Temple's inequality for a particle on the 3-sphere

(a) A particle on the unit 3-sphere has H = −∇² + V with V = (1/2) cos²θ (ħ²/2m = 1), where θ is the angle from a pole. E₀ is its lowest energy. Enclose E₀ from the mean and variance of H in simple states, with a proved bound on the next level.
(b) As in (a), with V = 2 cos²θ.

Bounds are rounded outwards (lower ones down, upper ones up), and energy variances are rounded up. Gaps and percentages come from the rounded numbers as printed.

(a) The ground state has no node, so work among functions of θ alone. Here ∇²ψ = ψ″ + 2ψ′ cot θ, with weight sin²θ. With c = cos θ ∈ [−1, 1], V = c²/2.

Let E₁ be the next level in this sector. Without V, level n is n(n + 2). Since
  V = c²/2 ≥ 0
min–max gives E₁ ≥ 3.

If E₁ ≥ ρ, then (H − E₀)(H − ρ) ≥ 0, so a state of mean energy η < ρ and variance σ² gives Temple's bounds η − σ²/(ρ − η) ≤ E₀ ≤ η. Take ρ = 3.

For ψ = 1 − c²/15, Hψ = −c⁴/30 − c²/30 + 2/15. Averaging over the normalized measure, ⟨cⁿ⁺²⟩/⟨cⁿ⟩ = (n + 1)/(n + 4) and odd moments vanish, so ⟨c²⟩ = 1/4, ⟨c⁴⟩ = 1/8, ⟨c⁶⟩ = 5/64 and ⟨c⁸⟩ = 7/128. Then
  ‖ψ‖² = ⟨c⁴/225 − 2c²/15 + 1⟩ = 1/1800 − 1/30 + 1 = 1741/1800
  (ψ, Hψ) = ⟨c⁶/450 − 7c⁴/225 − 19c²/450 + 2/15⟩ = 1/5760 − 7/1800 − 19/1800 + 2/15 = 381/3200
  ‖Hψ‖² = ⟨c⁸/900 + c⁶/450 − 7c⁴/900 − 2c²/225 + 4/225⟩ = 7/115200 + 1/5760 − 7/7200 − 1/450 + 4/225 = 569/38400
so η = (381/3200)/(1741/1800) = 3429/27856 and σ² = (569/38400)/(1741/1800) − (3429/27856)² < 0.000167. Thus E₀ ≥ 3429/27856 − 0.000167/(3 − 3429/27856) > 0.123039.

So 0.123039 ≤ E₀ ≤ 0.123098, a gap of 0.048% of the zero-point energy. Numerically (uncertified) E₀ ≈ 0.1230772. On the same scale the lower bound misses it by 0.031%, and the upper by 0.017%. By Eckart's inequality this state has a squared overlap of at least (ρ − η)/(ρ − E₀) ≥ (80139/27856)/(3 − 0.123039) ≥ 0.999979 with the true one.

(b) With c = cos θ ∈ [−1, 1], V = 2c².

Without V, level n is n(n + 2). Since
  V = 2c² ≥ 0
min–max gives E₁ ≥ 3.

Take ρ = 3.

For ψ = 1 − 5c²/24, Hψ = −5c⁴/12 + c²/3 + 5/12. Averaging over the normalized measure, ⟨cⁿ⁺²⟩/⟨cⁿ⟩ = (n + 1)/(n + 4) and odd moments vanish, so ⟨c²⟩ = 1/4, ⟨c⁴⟩ = 1/8, ⟨c⁶⟩ = 5/64 and ⟨c⁸⟩ = 7/128. Then
  ‖ψ‖² = ⟨25c⁴/576 − 5c²/12 + 1⟩ = 25/4608 − 5/48 + 1 = 4153/4608
  (ψ, Hψ) = ⟨25c⁶/288 − 35c⁴/72 + 71c²/288 + 5/12⟩ = 125/18432 − 35/576 + 71/1152 + 5/12 = 869/2048
  ‖Hψ‖² = ⟨25c⁸/144 − 5c⁶/18 − 17c⁴/72 + 5c²/18 + 25/144⟩ = 175/18432 − 25/1152 − 17/576 + 5/72 + 25/144 = 1237/6144
so η = (869/2048)/(4153/4608) = 7821/16612 and σ² = (1237/6144)/(4153/4608) − (7821/16612)² < 0.00174. Thus E₀ ≥ 7821/16612 − 0.00174/(3 − 7821/16612) > 0.47011.

So 0.47011 ≤ E₀ ≤ 0.47081, a gap of 0.15% of the zero-point energy. Numerically (uncertified) E₀ ≈ 0.470654. On the same scale the lower bound misses it by 0.12%, and the upper by 0.033%. By Eckart's inequality this state has a squared overlap of at least (ρ − η)/(ρ − E₀) ≥ (42015/16612)/(3 − 0.47011) ≥ 0.99972 with the true one.